Temple's bound with a proved gap for a C₈H₈ cation with one square in the Hubbard model

The neutral parent is C₈H₈, with the SMILES C=CC1=CC(C=C)=C1. Its eight carbons, numbered in that order, have one π orbital each, and the eight bonds are 1–2–…–7, 3–8 and 5–8. The Hamiltonian is H = −t Σ hᵢⱼ + U Σ nᵢ↑nᵢ↓, where hᵢⱼ = Σσ (c†ᵢσ cⱼσ + h.c.) hops along a bond. Here t = 1 and U = 1, so energies are in units of t.

With seven π electrons and total spin 1/2, this finite lattice model has 2,352 multiplets, with energies E₀ ≤ E₁ ≤ …. We bound E₀ from both sides, using only products of the Hamiltonian with vectors.

Bounds are rounded outwards: lower ones (including Temple's ρ) down, and upper ones (the mean energies) up. Differences and percentages come from the printed numbers.

Temple's inequality says that a state with mean energy m and variance σ² gives E₀ ≥ m − σ²/(ρ − m), provided that m < ρ ≤ E₁. It follows from ⟨(H − E₀)(H − ρ)⟩ ≥ 0. A Ritz value for E₁ is an upper bound, so it can't serve as ρ. But the repulsion is positive, so no level Eⱼ falls as U grows, and at U = 0 all are known. The Hückel levels are ±2.2882, ±1.4142, ±0.8740 and 0 (twice). Listing their occupations from the lowest up, the free doublets begin:

level | occupations | energy
E₀–E₁ | 2221, 22201 | −9.1528
E₂–E₆ | 222001, 22111, 2212, … | −8.2788
E₇–E₁₁ | 2220001, 2122, 21211, … | −7.7386
E₁₂–E₁₇ | 221101, 221011, 22012, … | −7.4048

The free E₁ gives ρ = −9.153, but at U = 1 the best trial state has m = −7.858753, which is above it. So start from E₁₂ ≥ −7.405 and raise U in steps, with the start and the steps planned from the numerical low spectrum up to the final U. Eⱼ ≥ x means that at most j levels lie below x, so finding i of them in a window under x leaves at most j − i below the window, there and at all larger U. Residuals verify each value to 10⁻⁴ (0.03 s in all, without the planning).

U | known | eigenvalues found below that | conclusion
0.15 | E₁₂ ≥ −7.405 | −7.4789, −7.4799, −7.5185, −7.5185, −7.5548 | E₇ ≥ −7.555
0.4 | E₇ ≥ −7.555 | −7.5805, −7.6230, −7.6968, −7.7114, −7.7811 | E₂ ≥ −7.782
0.95 | E₂ ≥ −7.782 | −7.8038 | E₁ ≥ −7.804

So ρ = −7.804 is valid at U = 1, whereas such a chain from E₂ or E₇ is estimated to end near −8.34 or −7.93. The trial states are Lanczos vectors grown from the best combination of the two lowest free doublets, which has Σ⟨nᵢ↑nᵢ↓⟩ = 1.438, and so m ≈ −9.1528 + 1×1.438. The tridiagonal matrix begins with −7.72, −2.69, −0.83, 0.36, 1.61 on its diagonal and 0.80, 1.93, 3.08, 4.22 beside it. Lehmann's bound is Temple's for the vector of the same Krylov space that makes it highest. Widths are shares of the 0.144 that m gains in all.

Lanczos steps | m ≥ E₀ | σ² | ρ − m | Temple | width | Lehmann | width
0 | −7.715 | 0.641 | −0.089 | no bound | – | no bound | –
1 | −7.8399 | 0.0883 | 0.0359 | −10.30 | 1708% | −10.09 | 1563%
2 | −7.8538 | 0.0208 | 0.0498 | −8.28 | 296% | −8.19 | 233%
3 | −7.856 | 0.00818 | 0.052 | −8.02 | 114% | −7.97 | 79%
4 | −7.858 | 0.00282 | 0.054 | −7.911 | 37% | −7.893 | 24%
6 | −7.85869 | 0.000353 | 0.05469 | −7.8652 | 4.5% | −7.8631 | 3.1%
8 | −7.858753 | 0.000018 | 0.054753 | −7.85909 | 0.23% | −7.85902 | 0.19%

Taking E₀ ≈ −7.858753, after two steps the upper bound is off by 0.0050 and Temple's by 0.42. The inequality allows the admixed states to sit at ρ, 0.0548 above E₀, while their typical excitation energy σ²/(m − E₀) is 0.0208/0.0050 ≈ 4.2. The numerical E₁ ≈ −7.740 in place of ρ would narrow Temple's last bracket by a factor of 2.17. Temple's last bound is −7.85909, and Lehmann's best gives −7.85902 ≤ E₀ ≤ −7.858753. This doublet is nondegenerate, with the next at least 0.054753 higher.